Bounds on ground-state correlations in the Hubbard model on a chain with four-rings and four sites per cell at n = 1

Spin-½ electrons move on an infinite one-dimensional lattice with sites A, B, C and D in each cell. Each cell's bonds, with the far end's cell offset in brackets, are of three types:
  α: A–D
  β: B–D, C–D
  γ: A–D(1), D–A(1)
Coordination numbers are 3 for A, 1 for B and C, and 5 for D.

  H = −Σ_bonds t T_ij + Σ_sites (U/2) q_i²,

with T_ij = Σ_σ (c†_iσ c_jσ + h.c.) and q_i = n_i − 1. Here t = 1 and U = 2. There is n = 1 electron per site, and e is the ground-state energy per site. What can be proved about ⟨q(D0)²⟩ and ⟨T(B0,D0)⟩ and about other local means, in any ground state averaged over the translations and point symmetries of H? Sites are named by position, so B1 is site B of cell 1.

Bounds and proved ranges are rounded outwards (lower ends down, upper ends up). Percentages and ratios come from the printed numbers.

Averaging also over spin rotations and the particle–hole symmetry changes none of the means bounded here. The state's expectation values (moments) have the given density, and obey four more kinds of constraint. Minimizing and maximizing a mean over all symmetric moments that do so is a semidefinite program, whose dual certifies the range.

Positivity: ⟨O†O⟩ ≥ 0 for every O on one bond, and for all linear combinations of the following. Operators are taken from windows: those of radius 0 to 3, counted in bonds, around the site D0 hold 1, 6, 10 and 22 sites. The largest supplies c_i; b_i. That of radius 1 supplies S_i; {n_i, n_i²}; c_i c_i; c†_i c_j; c_i c_j; q_i c_j; S_i c_j; c†_i c_j c_j; S_i S_j; S_i c_l; q_i c_l. Here a pair i, j is a bond; l is two bonds from i; b_iσ = (2n_i,−σ − 1)c_iσ; S is the spin. Adjoints and all spin components are included. Positivity is also imposed for all O on the sites A0 B0 D0 and A0 D0 A1. These involve 606 moments and give e ≥ −0.7997.

Energy: a ground state lies below every trial state. Uncorrelated sites, filled at random so as to minimize just the on-site terms, have energy 0. A Hartree–Fock state (local spins up to 0.40, a net spin of 0.25 per site) gives e ≤ −0.7553. Matrix-product states of bond dimension 16, 40 and 100 give e ≤ −0.7626, −0.7728 and −0.7745, the last with Sᶻ = 1 per cell. So the moments' energy is held below −0.7745.

Stationarity: ⟨[H, O]⟩ = 0 for every number-conserving O. A search among O of low degree gave 24 independent equations with no new moments, raising the bound to −0.7966. Of six simple examples, the three most violated without stationarity follow. We write P_ij = c†_i↑ c†_i↓ c_j↓ c_j↑ + h.c., X_ij = Σ_σ (c†_iσ c_jσ + h.c.)(n_i,−σ − ½), Y_ij = Σ_σ (c†_iσ c_jσ + h.c.)(n_i,−σ − n_j,−σ)², S_ij = ½ c†_i σ c_j + h.c. (σ being the Pauli matrices) and R_kij = c†_k↑ c†_k↓ (c_i↓ c_j↑ + c_j↓ c_i↑) + h.c.
O = Σ_σ (n_i,−σ − ½) c†_iσ c_jσ − h.c., with i = D0, j = B0, gives after merging equivalent terms
  −1 + 2⟨q(D0)²⟩ − ⟨q(B0) q(D0)⟩ + 4⟨S(B0)·S(D0)⟩ + 2⟨P(B0,D0)⟩ + ⟨Y(B0,D0)⟩ − 0.5⟨q(D0) T(A0,B0)⟩ + 2⟨S(D0)·S(A0,B0)⟩ + ⟨R(D0,A0,B0)⟩ − 0.5⟨q(D0) T(B0,C0)⟩ + 2⟨S(D0)·S(B0,C0)⟩ + ⟨R(D0,B0,C0)⟩ − ⟨q(D0) T(B0,A1)⟩ + 4⟨S(D0)·S(B0,A1)⟩ + 2⟨R(D0,B0,A1)⟩ = 0.
Without stationarity, the moments found at the lowest and highest ⟨q(D0)²⟩ make it −0.91 and 0.79.
O = Σ_σ (n_i,−σ − ½) c†_iσ c_jσ − h.c., with i = D2, j = A1, gives after merging equivalent terms
  −1 + 2⟨q(D1)²⟩ − ⟨q(A1) q(D2)⟩ + 4⟨S(A1)·S(D2)⟩ + 2⟨P(A1,D2)⟩ + ⟨Y(A1,D2)⟩ + ⟨X(D1,D2)⟩ + ⟨X(D0,D2)⟩ − 0.5⟨q(D2) T(A1,A2)⟩ + 2⟨S(D2)·S(A1,A2)⟩ + ⟨R(D2,A1,A2)⟩ − ⟨q(D2) T(A1,B2)⟩ + 4⟨S(D2)·S(A1,B2)⟩ + 2⟨R(D2,A1,B2)⟩ − 0.5⟨q(D2) T(A1,A3)⟩ + 2⟨S(D2)·S(A1,A3)⟩ + ⟨R(D2,A1,A3)⟩ = 0.
Without stationarity, the moments found at the lowest and highest ⟨q(D0)²⟩ make it −0.78 and 0.69.
O = Σ_σ (n_i,−σ − ½) c†_iσ c_jσ − h.c., with i = D0, j = A0, gives after merging equivalent terms
  −1 + 2⟨q(D0)²⟩ − ⟨q(A0) q(D0)⟩ + 4⟨S(A0)·S(D0)⟩ + 2⟨P(A0,D0)⟩ + ⟨Y(A0,D0)⟩ + 2⟨X(D0,D1)⟩ − ⟨q(D0) T(A0,B0)⟩ + 4⟨S(D0)·S(A0,B0)⟩ + 2⟨R(D0,A0,B0)⟩ − ⟨q(D0) T(A0,A1)⟩ + 4⟨S(D0)·S(A0,A1)⟩ + 2⟨R(D0,A0,A1)⟩ = 0.
From the best trial state's unrounded means these terms are about −1.00000, 0.81688, 0.04681, −0.33752, 0.09362, 0.40587, 0.03052, 0.14176, −0.47760, 0.28352, 0.11238, −0.34096 and 0.22476, with sum 0.00004. Without stationarity, the moments found at the lowest and highest ⟨q(D0)²⟩ make it −0.63 and 0.53.

Stability: the state is a ground state of H − μN for some chemical potential μ, so ⟨O†[H − μN, O]⟩ ≥ 0. This is imposed for linear combinations of one-site operators from the window of radius 1. Particle–hole symmetry allows μ = 0, so they may add or remove particles. For Hermitian O it is the sum rule ⟨[O, [H, O]]⟩ ≥ 0:
  O = q(D0) gives ⟨T(A0,D0)⟩ + 2⟨T(B0,D0)⟩ + 2⟨T(D0,A1)⟩ ≥ 0.

The table has the proved ranges as constraints are added, and then as some are weakened again.
constraints | ⟨q(D0)²⟩ | ⟨T(B0,D0)⟩ | seconds
single bonds and energy | 0.026 to 0.891 | −0.914 to 2.000 | <0.1
positivity and energy | 0.292 to 0.520 | 0.689 to 1.139 | 3
+ stationarity | 0.374 to 0.449 | 0.816 to 1.080 | 3
+ stability | 0.374 to 0.449 | 0.816 to 1.080 | 3
all four, with the mean-field ceiling −0.7553 | 0.359 to 0.468 | 0.734 to 1.117 | 3
no energy ceiling | 0.298 to 0.495 | 0.414 to 1.243 | 3
no energy ceiling and no stability | 0.000 to 1.000 | −1.257 to 1.253 | 2
For ⟨q(D0)²⟩, stationarity narrows the range by 67%. With no ceiling it is 2.6 times as wide, and there stability cuts 80% of the range. For ⟨T(B0,D0)⟩, stationarity narrows the range by 41%. With no ceiling it is 3.1 times as wide, and there stability cuts 67% of the range.

With all constraints, the proved ranges are these, beside uncertified values.
mean | bonds apart | proved range | best trial state | mean field
⟨q(D0)²⟩ | 0 | 0.374 to 0.449 | 0.408 | 0.470
⟨q(B0)²⟩ | 0 | 0.124 to 0.209 | 0.161 | 0.178
⟨q(A0)²⟩ | 0 | 0.141 to 0.350 | 0.265 | 0.296
⟨T(B0,D0)⟩ | 1 | 0.816 to 1.080 | 0.965 | 0.968
⟨T(A0,D0)⟩ | 1 | 0.395 to 0.851 | 0.648 | 0.660
⟨T(D0,A1)⟩ | 1 | 0.595 to 0.929 | 0.759 | 0.774
⟨S(B0)·S(D0)⟩ | 1 | −0.220 to −0.119 | −0.175 | −0.137
⟨S(A0)·S(D0)⟩ | 1 | −0.205 to 0.050 | −0.084 | −0.080
⟨S(D0)·S(A1)⟩ | 1 | −0.189 to 0.001 | −0.106 | −0.095
⟨S(B0)·S(A1)⟩ | 2 | −0.217 to 0.171 | 0.131 | 0.130
⟨q(D0) q(A1)⟩ | 1 | −0.136 to 0.000 | −0.063 | −0.075
⟨q(B0) q(D0)⟩ | 1 | −0.130 to −0.069 | −0.099 | −0.117
⟨q(A0) q(D0)⟩ | 1 | −0.133 to 0.043 | −0.047 | −0.054
⟨q(A0) q(A1)⟩ | 2 | −0.147 to 0.124 | −0.012 | −0.013
⟨P(D0,A1)⟩ | 1 | 0.004 to 0.126 | 0.063 | 0.075
⟨P(A0,D0)⟩ | 1 | −0.029 to 0.120 | 0.047 | 0.054

The sign of the spin correlation is antiferromagnetic for ⟨S(B0)·S(D0)⟩, and left open for ⟨S(A0)·S(D0)⟩, ⟨S(D0)·S(A1)⟩ and ⟨S(B0)·S(A1)⟩. The ranges prove, for instance, ⟨q(D0)²⟩ > ⟨q(B0)²⟩ and ⟨q(D0)²⟩ > ⟨q(A0)²⟩. They exclude the mean-field value of ⟨q(D0)²⟩. The energy itself is known to 2.9% of the 0.7745 gained over the uncorrelated sites: −0.7966 ≤ e ≤ −0.7745.